Ising model on the hcp lattice, with J₁, J₁′, J₄ and J₄′

The infinite hcp lattice consists of the integer points (x, y, z) with x − y ≡ 0 mod 3 for even z and x − y ≡ 1 mod 3 for odd z, with metric R² = x² + xy + y² + 2z². Each site has a spin σ = ±1, and H = Σ J σᵢσⱼ, counting each pair once, with couplings labelled by symmetry class.

class | R² | example | pairs per site
1 | 3 | (0,0,0) to (1,1,0), Δz = 0 | 3
1′ | 3 | (0,0,0) to (1,0,1), Δz = ±1 | 3
4 | 9 | (0,0,0) to (2,1,1), Δz = ±1 | 6
4′ | 9 | (0,0,0) to (3,0,0), Δz = 0 | 3

Bound the ground-state energy per site, E₀, for (J₁, J₁′, J₄, J₄′) = (4, 2, −1, −1), (2, −2, 1, −1), (−8, 7, −3, 4), (3, −2, −1, −1), (4, 4, −1, 1), (4, −1, 1, 1), (8, −7, 3, 4) and (3, 1, −1, 1).

With spatial averages C = ⟨σᵢσⱼ⟩, the energy per site is E = 3J₁C₁ + 3J₁′C₁′ + 6J₄C₄ + 3J₄′C₄′. An inequality that holds in every state of a small cluster can be averaged over all the cluster's symmetry images. That makes it a linear constraint on these moments in any configuration, periodic or not. Below, a, b, c, … are the values on a cluster's sites, in order, and brackets give the classes of their pairs. Each step adds a constraint that the last optimum violates, and minimizes E again. The steps were picked from a wider search, with the final certificate known.

For (4, 2, −1, −1), E = 12C₁ + 6C₁′ − 6C₄ − 3C₄′. Term by term, E ≥ −27 at the moments (C₁, C₁′, C₄, C₄′) = (−1, −1, 1, 1).
On the equilateral triangle a (0,0,0), b (1,1,0), c (−1,2,0) [all pairs in class 1], ⟨(a+b+c)²⟩ = 3 + 6C₁ ≥ 1, as the sum is odd, so L₁ = 1 + 3C₁ ≥ 0. It was −2 at the last optimum; now linear programming gives E ≥ −19 at (−1/3, −1, 1, 1).
On the triangle a (0,0,0), b (0,3,0), c (1,0,1) [ac in class 1′; bc in 4; ab in 4′], (a−b+c)² ≥ 1 gives L₂ = 1 + C₁′ − C₄ − C₄′ ≥ 0. It was −2; now E ≥ −13 at (−1/3, −1, 1, −1).
On (0,0,0), (−1,2,0), (2,1,1) [ab in 1; ac, bc in 4], (a+b−c)² ≥ 1 gives L₃ = 1 + C₁ − 2C₄ ≥ 0. It was −4/3; now E ≥ −11 at (−1/3, −1, 1/3, −1/3).
On (0,0,0), (1,1,0), (1,0,1) [ab in 1; ac, bc in 1′], (a+b+c)² ≥ 1 gives L₄ = 1 + C₁ + 2C₁′ ≥ 0. It was −4/3; now E ≥ −9 at (−1/3, −1/3, 1/3, 1/3).
The certificate is E + 9 = 3L₁ + 3L₂ + (3/2)L₃ + (3/2)L₄, in which no term is negative. From above, a search of periodic cells suggests σ = −1 only where y + 2z ≡ 0, 1 mod 4 (8-site cell). Per cell 16 of 24, 16 of 24, 16 of 48 and 8 of 24 pairs are antiparallel, which matches the optimum, so E₀ = −9.
Relative to the ordering energy (a uniformly random configuration’s energy minus this one’s), 9, the gap went 200%, 111%, 44%, 22%, 0, and dropping one constraint reopens it to 67% (L₁), 22% (L₂), 22% (L₃) or 22% (L₄). For general couplings the multipliers are (2J₁ − J₁′ + 2J₄ − 2J₄′)/2 on L₁, −3J₄′ on L₂, (3J₄′ − 6J₄)/2 on L₃ and (3J₁′ + 3J₄′)/2 on L₄. Varying J₄′ alone, the proof holds for −2 ≤ J₄′ ≤ 0. Below −2 the structure is beaten by σ = −1 only where 2x + 3z ≡ 0, 1, 5 mod 6 (6-site cell), with moments (−1/3, −1/9, −1/9, 1).

For (2, −2, 1, −1), E = 6C₁ − 6C₁′ + 6C₄ − 3C₄′. With L₁ to L₄, E ≥ −17 at (−1/3, 1, −1, 1).
On the sites of L₂, (b+c−a)² ≥ 1 gives L₅ = 1 − C₁′ + C₄ − C₄′ ≥ 0. It was −2; now E ≥ −11 at (−1/3, 1, −1, −1).
On the sites of L₄, (a+b−c)² ≥ 1 gives L₆ = 1 + C₁ − 2C₁′ ≥ 0. It was −4/3; now E ≥ −9 at (−1/3, 1/3, −1, −1/3).
On the sites of L₃, (a+b+c)² ≥ 1 gives L₇ = 1 + C₁ + 2C₄ ≥ 0. It was −4/3; now E ≥ −7 at (−1/3, 1/3, −1/3, 1/3).
The certificate is E + 7 = L₁ + 3L₅ + (3/2)L₆ + (3/2)L₇. Take σ = −1 only where y ≡ 0, 1 mod 4 (8-site cell). Per cell 16 of 24, 8 of 24, 32 of 48 and 8 of 24 pairs are antiparallel, which matches the optimum, so E₀ = −7.
Relative to the ordering energy, 7, the gap went 143%, 57%, 29%, 0, and dropping one constraint reopens it to 29% (L₁), 29% (L₅), 29% (L₆) or 29% (L₇). For general couplings the multipliers are (2J₁ + J₁′ − 2J₄ − 2J₄′)/2 on L₁, −3J₄′ on L₅, (3J₄′ − 3J₁′)/2 on L₆ and (6J₄ + 3J₄′)/2 on L₇. Varying J₄ alone, the proof holds for 1/2 ≤ J₄ ≤ 2.

For (−8, 7, −3, 4), E = −24C₁ + 21C₁′ − 18C₄ + 12C₄′. With L₁ to L₇, E ≥ −75 at (1, −1, 1, −1).
On (0,0,0), (1,1,0), (0,−1,1) [ab in 1; ac in 1′; bc in 4], (a−b+c)² ≥ 1 gives L₈ = 1 − C₁ + C₁′ − C₄ ≥ 0. It was −2; now E ≥ −39 at (1, −1, −1, −1).
On (0,0,0), (3,0,0), (0,3,0) [all pairs in class 4′], (a+b+c)² ≥ 1 gives L₉ = 1 + 3C₄′ ≥ 0. It was −2; now E ≥ −31 at (1, −1, −1, −1/3).
On (0,0,0), (3,0,0), (1,1,0) [ac, bc in 1; ab in 4′], (a+b−c)² ≥ 1 gives L₁₀ = 1 − 2C₁ + C₄′ ≥ 0. It was −4/3; now E ≥ −26 at (1/3, −2/3, 0, −1/3).
The certificate is E + 26 = (3/2)L₄ + 18L₈ + (11/4)L₉ + (15/4)L₁₀. Take σ = −1 only where x − y ≡ 0, 3, 7, 10 mod 12 (8-site cell). Per cell 8 of 24, 20 of 24, 24 of 48 and 16 of 24 pairs are antiparallel, which matches the optimum, so E₀ = −26.
Relative to the ordering energy, 26, the gap went 188%, 50%, 19%, 0, and dropping one constraint reopens it to 3.8% (L₄), 46% (L₈), 21% (L₉) or 19% (L₁₀). The simpler choice of σ = −1 only where x − y ≡ 0, 4 mod 9 (6-site cell) has moments (1/9, −1/3, 5/9, −1/3), so the certificate's nonzero terms are L₄ = 4/9 and L₁₀ = 4/9, and it lies (3/2)·(4/9) + (15/4)·(4/9) = 7/3 above the lower bound.

For (3, −2, −1, −1), E = 9C₁ − 6C₁′ − 6C₄ − 3C₄′. With L₁ to L₁₀, E ≥ −10 at (−1/3, 1/3, 1/3, 1).
On a (0,0,0), b (1,1,0), c (0,3,0), d (1,0,1), e (−1,1,1), f (0,2,1) [ab, bc, de, df, ef in 1; ad, ae, bd, bf, cf in 1′; af, be in a further class 2, with R² = 6; cd, ce in 4; ac in 4′], ⟨(a−b−2c+d+e+f)²⟩ = 9 + 8C₁ − 4C₁′ − 8C₄ − 4C₄′ ≥ 1, so L₁₁ = 2 + 2C₁ − C₁′ − 2C₄ − C₄′ ≥ 0. It was −2/3; now E ≥ −8 at (−1/3, 1/3, 1/3, 1/3).
On a (0,0,0), b (1,1,0), c (−1,2,0), d (0,3,0), e (1,0,1), f (−1,1,1), g (0,2,1) [ab, ac, bc, bd, cd, ef, eg, fg in 1; ae, af, be, bg, cf, cg, dg in 1′; ag, bf, ce in 2; de, df in 4; ad in 4′], ⟨(a−b−c−2d+e+f+2g)²⟩ = 13 + 16C₁ − 16C₁′ − 8C₄ − 4C₄′ ≥ 1, so L₁₂ = 3 + 4C₁ − 4C₁′ − 2C₄ − C₄′ ≥ 0. It was −2/3; now E ≥ −22/3 at (−1/3, 1/9, 1/3, 5/9).
The certificate is E + 22/3 = (1/3)L₁ + 2L₁₁ + L₁₂. Take σ = +1 only where x + y ≡ 0 mod 3 (6-site cell). Per cell 12 of 18, 8 of 18, 16 of 36 and 0 of 18 pairs are antiparallel, and the moments are (−1/3, 1/9, 1/9, 1), so E₀ = −22/3.
Relative to the ordering energy, 22/3, the gap went 36%, 9.1%, 0, and dropping one constraint reopens it to 5.2% (L₁), 3.6% (L₁₁) or 9.1% (L₁₂). The simpler choice of σ = +1 everywhere has moments (1, 1, 1, 1), so the certificate's nonzero term is L₁ = 4, and it lies (1/3)·4 = 4/3 above the lower bound.

For (4, 4, −1, 1), E = 12C₁ + 12C₁′ − 6C₄ + 3C₄′. With L₁ to L₁₂, E ≥ −11 at (−1/3, −1/3, 1/3, −1/3).
On a (2,−1,0), b (0,0,0), c (3,0,0), d (1,1,0), e (1,0,1), f (0,2,1) [ab, ac, ad, bd, cd, ef in 1; ae, be, de, df in 1′; bf, ce in 2; af, cf in 4; bc in 4′], ⟨(2a+b+c+d+e−f)²⟩ = 9 + 14C₁ + 6C₁′ − 6C₄ + 2C₄′ ≥ 1, so L₁₃ = 4 + 7C₁ + 3C₁′ − 3C₄ + C₄′ ≥ 0. It was −2/3; now E ≥ −21/2 at (−1/6, −5/12, 5/12, −1/3).
On a (2,−1,0), b (0,0,0), c (3,0,0), d (1,0,1), e (0,2,1) [ab, ac, de in 1; ad, bd in 1′; be, cd in 2; ae, ce in 4; bc in 4′], ⟨(a+b+c+d−e)²⟩ = 5 + 2C₁ + 4C₁′ − 4C₄ + 2C₄′ ≥ 1, so L₁₄ = 2 + C₁ + 2C₁′ − 2C₄ + C₄′ ≥ 0. It was −1/6; now E ≥ −113/11 at (−7/33, −13/33, 1/3, −1/3).
On a (2,−1,0), b (0,0,0), c (3,0,0), d (1,1,0), e (1,0,1), f (2,1,1), g (0,2,1), add these lines, whose means follow the arrows:
  3ab + 2(ac + cd) + ad + bd + fg → 10C₁
  2(ae + be + de) + df + dg → 8C₁′
  −(ag + bf) → −2C₄
  2bc → 2C₄′
  2ce − (af + bg) → 0, in class 2
Over 2⁷ states the least sum is −6, so L₁₅ = 3 + 5C₁ + 4C₁′ − C₄ + C₄′ ≥ 0. It was −10/33; now E ≥ −69/7 at (−1/7, −3/7, 3/7, −1/7).
The certificate is E + 69/7 = (6/7)L₃ + (9/7)L₄ + (9/7)L₁₄ + (12/7)L₁₅. Take σ = −1 only where 2x − 4y + 7z ≡ 0, 1, 2, 5, 7, 8, 12 mod 14 (14-site cell). Per cell 24 of 42, 30 of 42, 24 of 84 and 24 of 42 pairs are antiparallel, which matches the optimum, so E₀ = −69/7.
Relative to the ordering energy, 69/7, the gap went 12%, 6.5%, 4.2%, 0, and dropping one constraint reopens it to 2.0% (L₃), 1.8% (L₄), 3.5% (L₁₄) or 4.2% (L₁₅). As C₄′ = −1/7 − (6/7)L₃ − (9/7)L₄ + (5/7)L₁₄ + (2/7)L₁₅, any configuration within ε of E₀ has −1/7 − ε ≤ C₄′ ≤ −1/7 + (5/9)ε.

For (4, −1, 1, 1), E = 12C₁ − 3C₁′ + 6C₄ + 3C₄′. With L₁ to L₁₅, E ≥ −8 at (−1/3, 1/3, −1/3, −1/3).
On the sites of L₁₃, ⟨(2a+b+c+d−e+f)²⟩ = 9 + 14C₁ − 6C₁′ + 6C₄ + 2C₄′ ≥ 1, so L₁₆ = 4 + 7C₁ − 3C₁′ + 3C₄ + C₄′ ≥ 0. It was −2/3; now E ≥ −22/3 at (−1/3, 1/9, −1/3, −1/3).
On a (2,−1,0), b (0,0,0), c (3,0,0), d (1,1,0), e (−1,2,0), f (2,2,0), g (0,3,0), k (3,−1,1), l (1,0,1), m (−1,1,1), o (2,1,1), p (0,2,1), r (1,3,1), add:
  2(ac + be + fg) + ab + ad + bd + cd + cf + de + df + dg + eg + kl + ko + lm + lo + lp + mp + op + or + pr → 24C₁
  −(ak + bm + ck + em + fr + gr) → −6C₁′
  am + ap + bk + bo + cp + cr + eo + er + fk + fl + gl + gm → 12C₄
  ae + af + bc + bg + cg + ef → 6C₄′
  ag + bf + ce − (km + kr + mr) → 0, in a further class 6, with R² = 12
Over 2¹³ states the least sum is −12, so L₁₇ = 2 + 4C₁ − C₁′ + 2C₄ + C₄′ ≥ 0. It was −4/9; now E ≥ −6 at (−1/3, 1/3, −1/3, 1/3).
The certificate is E + 6 = 3L₁₇. Take σ = −1 only where x + y ≡ 0 mod 2 (4-site cell, B19 order). Per cell 8 of 12, 8 of 12, 16 of 24 and 8 of 12 pairs are antiparallel, and the moments are (−1/3, −1/3, −1/3, −1/3), so E₀ = −6.
Relative to the ordering energy, 6, the gap went 33%, 22%, 0, and dropping one constraint reopens it to 22% (L₁₇). The simpler choice of σ = −1 only where z ≡ 0 mod 2 (2-site cell) has moments (1, −1, −1, 1), so the certificate's nonzero term is L₁₇ = 6, and it lies 3·6 = 18 above the lower bound.

For (8, −7, 3, 4), E = 24C₁ − 21C₁′ + 18C₄ + 12C₄′. With L₁ to L₁₇, E ≥ −119/5 at (−1/15, 7/15, −7/15, −1/3).
On the sites of L₁₄, ⟨(a+b+c−d+e)²⟩ = 5 + 2C₁ − 4C₁′ + 4C₄ + 2C₄′ ≥ 1, so L₁₈ = 2 + C₁ − 2C₁′ + 2C₄ + C₄′ ≥ 0. It was −4/15; now E ≥ −157/7 at (−1/7, 3/7, −1/3, −1/3).
On the sites of L₁₇, add:
  8(ab + ac + be + cf + eg + fg) + 6(lo + lp + op) + 4(kl + ko + lm + mp + or + pr) + 2(ad + bd + cd + de + df + dg) → 102C₁
  −4(ak + al + bl + bm + ck + co + em + ep + fo + fr + gp + gr) − 12(dl + do + dp) → −84C₁′
  6(am + bk + cr + er + fk + gm) + 4(ap + bo + cp + eo + fl + gl) → 60C₄
  7(ae + af + bc + bg + cg + ef) + 4(kp + lr + mo) → 54C₄′
  2(ao + bp + cl + el + fp + go) − 4(dk + dm + dr) → 0, in class 2
  6(ag + bf + ce) − 6(km + kr + mr) → 0, in class 6
Over 2¹³ states the least sum is −84, so L₁₉ = 14 + 17C₁ − 14C₁′ + 10C₄ + 9C₄′ ≥ 0. It was −16/21; now E ≥ −153/7 at (−1/7, 3/7, −3/7, −1/7).
The certificate is E + 153/7 = (6/7)L₆ + (12/7)L₁₇ + (99/28)L₁₈ + (3/4)L₁₉. Take σ = +1 only where 2x − 4y + 7z ≡ 0, 1, 2, 3, 6, 11 mod 14 (14-site cell). Per cell 24 of 42, 12 of 42, 60 of 84 and 24 of 42 pairs are antiparallel, which matches the optimum, so E₀ = −153/7.
Relative to the ordering energy, 153/7, the gap went 8.9%, 2.6%, 0, and dropping one constraint reopens it to 0.92% (L₆), 3.4% (L₁₈) or 2.6% (L₁₉). Dropping just L₁₇ costs nothing. As C₁′ = 3/7 − (3/7)L₆ + (1/7)L₁₇ − (1/7)L₁₈, any configuration within ε of E₀ has 3/7 − (1/2)ε ≤ C₁′ ≤ 3/7 + (1/12)ε.

For (3, 1, −1, 1), E = 9C₁ + 3C₁′ − 6C₄ + 3C₄′. With L₁ to L₁₉, E ≥ −19/3 at (−1/3, −1/9, 1/3, −1/3).
On the sites of L₁₇, add:
  2(ac + be + fg) + ab + ad + bd + cd + cf + de + df + dg + eg + kl + ko + lm + lo + lp + mp + op + or + pr → 24C₁
  ak + bm + ck + em + fr + gr → 6C₁′
  −(am + ap + bk + bo + cp + cr + eo + er + fk + fl + gl + gm) → −12C₄
  ae + af + bc + bg + cg + ef → 6C₄′
  ag + bf + ce − (km + kr + mr) → 0, in class 6
Over 2¹³ states the least sum is −12, so L₂₀ = 2 + 4C₁ + C₁′ − 2C₄ + C₄′ ≥ 0. It was −4/9; now E ≥ −17/3 at (−1/9, −1/3, 4/9, −1/3).
The certificate is E + 17/3 = (1/2)L₃ + (1/6)L₉ + (1/2)L₁₄ + 2L₂₀. Take σ = −1 only where 4x − y ≡ 0, 1, 3, 7, 10, 12 mod 18 (12-site cell). Per cell 20 of 36, 24 of 36, 20 of 72 and 24 of 36 pairs are antiparallel, which matches the optimum, so E₀ = −17/3.
Relative to the ordering energy, 17/3, the gap went 12%, 0, and dropping one constraint reopens it to 8.4% (L₃), 5.9% (L₉), 2.4% (L₁₄) or 12% (L₂₀). For general couplings the multipliers are (−J₁ − 3J₁′ − 7J₄)/2 on L₃, (6J₄′ − J₁ − 3J₁′ − J₄)/6 on L₉, (3J₁′ − J₁ − J₄)/2 on L₁₄ and J₁ + J₄ on L₂₀. Varying J₄ alone, the proof holds for −3 ≤ J₄ ≤ −6/7. Below −3 the structure is beaten by σ = −1 only where x − y ≡ 0, 4 mod 9 (6-site cell), with moments (1/9, −1/3, 5/9, −1/3).

The searches whose results were kept took 2 s.